Second-order bounds on the N2–N4 midpoint density in dinitrogen tetroxide

Dinitrogen tetroxide, N₂O₄, has the SMILES [O-][N+](=O)[N+](=O)[O-], whose order numbers its heavy atoms. It is held planar, with these (y, z) in Å and their images under y → −y and z → −z: O1 (1.10, −1.35), N2 (0, −0.89). Ĥ is the Coulomb Hamiltonian of 34 electrons (12 more are frozen) in 19 orbitals: 3ag² 3b₁u² 2b₂u² 2b₃g² 4ag² 4b₁u² 5ag² 1b₃u² 3b₂u² 3b₃g² 1b₂g² 5b₁u² 4b₂u² 4b₃g² 1b₁g² 1au² 6ag² of Hartree–Fock (RHF) in cc-pVDZ, and the lowest 2 of the 7 virtual combinations closest to the STO-3G space. Its rounded integrals define a finite-basis problem, not the continuum one. Energies are in Eh, with totals counted from E(RHF) = −408.062 Eh. The Fock levels are 3ag −1.709, 3b₁u −1.673, 2b₂u −1.513, 2b₃g −1.496, 4ag −1.036, 4b₁u −0.908, 5ag −0.866, 1b₃u −0.809, 3b₂u −0.801, 3b₃g −0.786, 1b₂g −0.763, 5b₁u −0.705, 4b₂u −0.594, 4b₃g −0.541, 1b₁g −0.530, 1au −0.519, 6ag −0.466, 2b₃u 0.075 and 6b₁u 0.083. Percentages are uncertified weights of vectors in excitations i → a of the RHF determinant (only the largest are listed).

ψ is the lowest of 1498 ¹Ag states (in D₂h), and A is the N2–N4 midpoint density, the density of all electrons halfway between those nuclei (in a₀⁻³). Operators are projected on these states. Enclose ⟨A⟩ in ψ with a width quadratic in the error of the trial states φ: Ritz vectors in the Hartree–Fock determinant's Krylov spaces. A sharp floor under the second level may be used. Bounds are rounded outwards. Widths are taken from the printed bounds; other table entries, intermediate steps and diagnostics use unrounded values.

As exceptions, shares of the width and ratios quoted in the text come from the printed numbers. The bound s on the sine of φ's angle to ψ is rounded up.

The one-electron matrix of A has the rounded eigenvalues 0 (×18), 0.0795. Filling the unrounded ones from either end with 17 pairs gives A₋ = 0 ≤ A ≤ A₊ = 0.16. The second ¹Ag level (63% 6ag² → 2b₃u²), rounded down, is β = 0.351. A verified Cholesky factorization of Ĥ − β plus a rank-one term proves that only ψ lies below it (this step needs the whole matrix, and is not timed below). Let E and a be the means in φ, r = (Ĥ − E)φ, σ = ‖r‖ and f = (A − a)φ. By Temple and Eckart, the sine of φ's angle to ψ is at most s = σ/√(σ² + (β − E)²).

For x ⊥ φ, subtracting [Ĥ, |x⟩⟨φ| − |φ⟩⟨x|] from A leaves ⟨A⟩ unchanged since ψ is an eigenstate (the hypervirial theorem). In φ, the mean becomes a′ = a − 2⟨r, x⟩ and the spread ρ = ‖f − Kx‖, where K is Ĥ − E projected off φ. Splitting ψ along and across φ then puts ⟨A⟩ between a′ ∓ 2sρ + s²(A∓ − a′ ∓ 2σ‖x‖), and solving Kx ≈ f removes the term linear in s.

Krylov 8 has E = −0.0867 and σ = 0.006305, so s = 0.006305/√(0.006305² + 0.4377²) ≈ 0.0145. It has a = 0.1538684, ‖f‖ = 0.02660 and ⟨r, f⟩ = −9.94×10⁻⁶. On f, K has mean 1.0084 and root mean square 1.0950, so the best multiple is x = (1.0084/1.0950²) f = 0.841 f, with ρ = 0.02660×√(1 − (1.0084/1.0950)²) ≈ 0.0104. With x minimizing ρ among m vectors f, Kf, …:
m | ms | ρ | ‖x‖ | a′ | 2sρ | lower | upper
0 | – | 0.0266 | 0 | 0.1538684 | 0.000766 | 0.1530 | 0.1547
1 | 10 | 0.0104 | 0.0224 | 0.1538851 | 0.000299 | 0.15355 | 0.15419
2 | 34 | 0.00457 | 0.0297 | 0.1538926 | 0.000132 | 0.15372 | 0.15403
4 | 57 | 0.00103 | 0.0328 | 0.1538946 | 2.98×10⁻⁵ | 0.153832 | 0.153926
8 | 86 | 8.08×10⁻⁵ | 0.0331 | 0.1538915 | 2.33×10⁻⁶ | 0.153857 | 0.153896
16 | 110 | 1.48×10⁻⁶ | 0.0331 | 0.1538913 | 4.26×10⁻⁸ | 0.153859 | 0.153893

At m = 8 the bounds are 0.1538915 − 2.33×10⁻⁶ − 0.000207×(0.1539 + 0.00042) and 0.1538915 + 2.33×10⁻⁶ + 0.000207×(0.0061 + 0.00042). The two terms in ρ are then 12% of the width, against 90% at m = 0. The last x is 53% 6ag² → 6b₁u², 27% 4ag 6ag → 6b₁u² and 6.7% 5ag 6ag → 6b₁u², and its largest contributions to a′ − a are 2.4×10⁻⁵ (5ag 6ag → 6b₁u²), −2.3×10⁻⁵ (6ag² → 6b₁u²) and 1.7×10⁻⁵ (4ag 6ag → 6b₁u²).

Diagonalization gives 0.1538911, from which these errors are counted. Each row uses the first m within 15% of its best width, and the last column divides its width by 0.00512, the distance from RHF's 0.15901 to the uncertified true 0.15389 (A₋ or A₊ marks a bound no better than that):
φ | dimension | σ | s | error of a | of the last a′ | width at m = 0 | m used | lower | upper | relative width
RHF | 1 | 0.326 | 0.681 | 0.0051 | 0.0051 | 0.075 | 0 | 0.085 | A₊ | 15
Krylov 2 | 2 | 0.161 | 0.359 | 0.0032 | 0.0012 | 0.036 | 4 | 0.133 | 0.158 | 4.9
Krylov 4 | 4 | 0.0614 | 0.140 | 0.00083 | 0.00010 | 0.016 | 8 | 0.1509 | 0.1543 | 0.66
Krylov 6 | 6 | 0.0201 | 0.0459 | 7.1×10⁻⁵ | 3.0×10⁻⁶ | 0.0052 | 8 | 0.15355 | 0.15392 | 0.072
Krylov 8 | 8 | 0.00630 | 0.0145 | −2.3×10⁻⁵ | 1.8×10⁻⁷ | 0.0017 | 8 | 0.153857 | 0.153896 | 0.0076
Krylov 12 | 12 | 0.000932 | 0.00213 | −4.0×10⁻⁶ | <10⁻⁸ | 0.00024 | 16 | 0.1538904 | 0.1538912 | 0.00016

For RHF the commutator gains less than 15%. From Krylov 2 to Krylov 12, s falls 170-fold, the plain width 150-fold and the corrected one 31000-fold. The RHF value, 0.15900531, is first excluded by Krylov 2, and Krylov 12 proves that correlation in this space lowers ⟨A⟩ by 0.0051141 to 0.0051150 a₀⁻³. Of the uncertified shift, −0.00512, changes of occupation (chiefly 1b₁g −0.023, 1au −0.018, 6ag −0.067, 2b₃u +0.058 and 6b₁u +0.114) supply −0.00252. The other −0.00260 is off-diagonal, A_pq times the density matrix, with its largest terms from 4ag–6ag (2×0.0336×(−0.0268) ≈ −0.0018) and 5ag–6ag (2×0.0144×(−0.0135) ≈ −0.00039).

Changing N2–N4 from 1.78 Å (moving its two sides rigidly), with new orbitals, Krylov 12 gives:
N2–N4 | RHF | range | s | m | ρ | a′ | lower | upper
2.00 Å | 0.0973 | [0, 0.0974] | 0.0039 | 16 | 2.5×10⁻⁶ | 0.0917286 | 0.0917272 | 0.0917288
2.10 Å | 0.0788 | [0, 0.0788] | 0.0047 | 16 | 2.7×10⁻⁶ | 0.0730597 | 0.0730580 | 0.0730599

So ⟨A⟩ falls at each step from 1.78 Å to 2.10 Å.